Testing a bound from the variance for a quadratic-plus-sextic potential on the half-line

(a) A particle on the half-line x > 0, with ψ(0) = 0, has H = −d²/dx² + V with V = x⁶/2 − x²/4 (ħ²/2m = 1). E₀ is its lowest energy. Writing ψ = xf(x) makes f a radial function in 3 dimensions, with ∇²f = f″ + 2f′/x and weight x². The state f = φ = e^(−x²) has mean energy η and variance σ². Let C = η − σ²/8, which is Temple's formula with the gap above φ in the harmonic problem whose lowest state is φ. Prove or refute the claim E₀ ≥ C.
(b) A particle on the half-line x > 0, with ψ(0) = 0, has H = −d²/dx² + V with V = 2x⁶ − x²/4 (ħ²/2m = 1). The state f = φ = e^(−3x²/2) has mean energy η and variance σ². Let C = η − σ²/12, which is Temple's formula with the gap above φ in the harmonic problem whose lowest state is φ. The rest is as in (a).

Bounds are rounded outwards (lower ones down, upper ones up), energy variances are rounded up, and in the proof C is rounded towards E₀. Percentages come from the rounded numbers as printed.

(a) For f = φ = e^(−x²), (H − 6)f = (x⁶/2 − 17x²/4)φ. Averaging over the normalized φ², ⟨xⁿ⁺²⟩/⟨xⁿ⟩ = (n + 3)/4, so ⟨x²⟩ = 3/4, ⟨x⁴⟩ = 15/16, ⟨x⁶⟩ = 105/64, ⟨x⁸⟩ = 945/256 and ⟨x¹²⟩ = 135135/4096. Then
  (f, (H − 6)f) = ⟨x⁶/2 − 17x²/4⟩ = 105/128 − 51/16 = −303/128
  ‖(H − 6)f‖² = ⟨x¹²/4 − 17x⁸/4 + 289x⁴/16⟩ = 135135/16384 − 16065/1024 + 4335/256 = 155535/16384
so η = 6 − 303/128 = 465/128 and σ² = 155535/16384 − (303/128)² < 3.89. Exactly, σ² = 31863/8192, so C = 465/128 − (31863/8192)/8 < 3.147. Temple's inequality would need a proof that the rest of the spectrum lies above 465/128 + 8 = 1489/128.

For real W(x), integrating ‖f′ + Wf‖² by parts gives H = A†A + U, with A = d/dx + W and U = V + div W − W², where div W = W′ + 2W/x (it is enough to treat f that vanish near x = 0). As A†A ≥ 0, E₀ ≥ inf U, and a number lies under U if the difference can be written with no negative term. With W = bx³ + ax, U = (1/2 − b²)x⁶ − 2abx⁴ + (−a² + 5b − 1/4)x² + 3a, and inf U is largest near a = 1.09 and b = 0.425. For W = 2x³/5 + 11x/10,
  div W = 2x² + 33/10 and W² = 4x⁶/25 + 22x⁴/25 + 121x²/100
  U = 17x⁶/50 − 22x⁴/25 + 27x²/50 + 33/10
  U − 13/4 = 17x⁶/50 − 22x⁴/25 + 27x²/50 + 1/20 = (x² − 4/3)²(17x²/50 + 2/75) + x²/150 + 7/2700 ≥ 0
so E₀ ≥ 13/4 = 3.25. That exceeds C, so the claim is true here.

Upper bound. The mean energy of any trial state is at least E₀. The state f = e^(−ax²/2) has ⟨xⁿ⁺²⟩/⟨xⁿ⟩ = (n + 3)/(2a), and kinetic energy 3a/2. So ⟨H⟩ = 3a/2 + 105/(16a³) − 3/(8a), which has a minimum near a = 1.87, and a = 2 gives E₀ ≤ 3 + 105/128 − 3/16 = 465/128 < 3.633.

A more flexible state does better. Take f = (1 + x²)φ with φ = e^(−21x²/16), so that f′/φ = −21x³/8 − 5x/8. Averaging over the normalized φ², ⟨xⁿ⁺²⟩/⟨xⁿ⟩ = 4(n + 3)/21, so ⟨x²⟩ = 4/7, ⟨x⁴⟩ = 80/147, ⟨x⁶⟩ = 320/441, ⟨x⁸⟩ = 1280/1029 and ⟨x¹⁰⟩ = 56320/21609. Then
  norm = ⟨x⁴ + 2x² + 1⟩ = 80/147 + 8/7 + 1 = 395/147
  kinetic = ⟨441x⁶/64 + 105x⁴/32 + 25x²/64⟩ = 5 + 25/14 + 25/112 = 785/112
  potential = ⟨x¹⁰/2 + x⁸ + x⁶/4 − x⁴/2 − x²/4⟩ = 28160/21609 + 1280/1029 + 80/441 − 40/147 − 1/7 = 49993/21609
and E₀ ≤ (785/112 + 49993/21609)/(395/147) < 3.470.

So 3.250 ≤ E₀ ≤ 3.470, a gap of 6.3% of the zero-point energy (3.50). Numerically (uncertified) E₀ ≈ 3.4322. On the same scale the lower bound misses it by 5.2%, and the upper bounds 3.633 and 3.470 by 5.7% and 1.1%. C ≈ 3.1466 lies below the numerical E₀ by 8.2% of that scale. The next level is near 12.2, against η ≈ 3.63.

(b) For f = φ = e^(−3x²/2), (H − 9)f = (2x⁶ − 37x²/4)φ. Averaging over the normalized φ², ⟨xⁿ⁺²⟩/⟨xⁿ⟩ = (n + 3)/6, so ⟨x²⟩ = 1/2, ⟨x⁴⟩ = 5/12, ⟨x⁶⟩ = 35/72, ⟨x⁸⟩ = 35/48 and ⟨x¹²⟩ = 5005/1728. Then
  (f, (H − 9)f) = ⟨2x⁶ − 37x²/4⟩ = 35/36 − 37/8 = −263/72
  ‖(H − 9)f‖² = ⟨4x¹² − 37x⁸ + 1369x⁴/16⟩ = 5005/432 − 1295/48 + 6845/192 = 35005/1728
so η = 9 − 263/72 = 385/72 and σ² = 35005/1728 − (263/72)² < 6.92. Exactly, σ² = 17923/2592, so C = 385/72 − (17923/2592)/12 < 4.7710. Temple's inequality would need a proof that the rest of the spectrum lies above 385/72 + 12 = 1249/72.

With W = bx³ + ax, U = (2 − b²)x⁶ − 2abx⁴ + (−a² + 5b − 1/4)x² + 3a, and inf U is largest near a = 1.60 and b = 0.833. For W = 4x³/5 + 8x/5,
  div W = 4x² + 24/5 and W² = 16x⁶/25 + 64x⁴/25 + 64x²/25
  U = 34x⁶/25 − 64x⁴/25 + 119x²/100 + 24/5
  U − 191/40 = 34x⁶/25 − 64x⁴/25 + 119x²/100 + 1/40 = (x² − 19/20)²(34x²/25 + 3/125) + 41x²/5000 + 167/50000 ≥ 0
so E₀ ≥ 191/40 = 4.775. That exceeds C, so the claim is true here.

Upper bound. The state f = e^(−ax²/2) has ⟨xⁿ⁺²⟩/⟨xⁿ⟩ = (n + 3)/(2a), and kinetic energy 3a/2. So ⟨H⟩ = 3a/2 + 105/(4a³) − 3/(8a), which has a minimum near a = 2.67, and a = 3 gives E₀ ≤ 9/2 + 35/36 − 1/8 = 385/72 < 5.3473.

A more flexible state does better. Take f = (1 + 5x²/4)φ with φ = e^(−15x²/8), so that f′/φ = −75x³/16 − 5x/4. Averaging over the normalized φ², ⟨xⁿ⁺²⟩/⟨xⁿ⟩ = 2(n + 3)/15, so ⟨x²⟩ = 2/5, ⟨x⁴⟩ = 4/15, ⟨x⁶⟩ = 56/225, ⟨x⁸⟩ = 112/375 and ⟨x¹⁰⟩ = 2464/5625. Then
  norm = ⟨25x⁴/16 + 5x²/2 + 1⟩ = 5/12 + 1 + 1 = 29/12
  kinetic = ⟨5625x⁶/256 + 375x⁴/32 + 25x²/16⟩ = 175/32 + 25/8 + 5/8 = 295/32
  potential = ⟨25x¹⁰/8 + 5x⁸ + 103x⁶/64 − 5x⁴/8 − x²/4⟩ = 308/225 + 112/75 + 721/1800 − 1/6 − 1/10 = 5393/1800
and E₀ ≤ (295/32 + 5393/1800)/(29/12) = 87947/17400 < 5.0545.

So 4.7750 ≤ E₀ ≤ 5.0545, a gap of 5.5% of the zero-point energy (5.04). Numerically (uncertified) E₀ ≈ 5.00759. On the same scale the lower bound misses it by 4.6%, and the upper bounds 5.3473 and 5.0545 by 6.7% and 0.93%. C ≈ 4.77099 lies below the numerical E₀ by 4.7% of that scale. The next level is near 17.5, against η ≈ 5.35.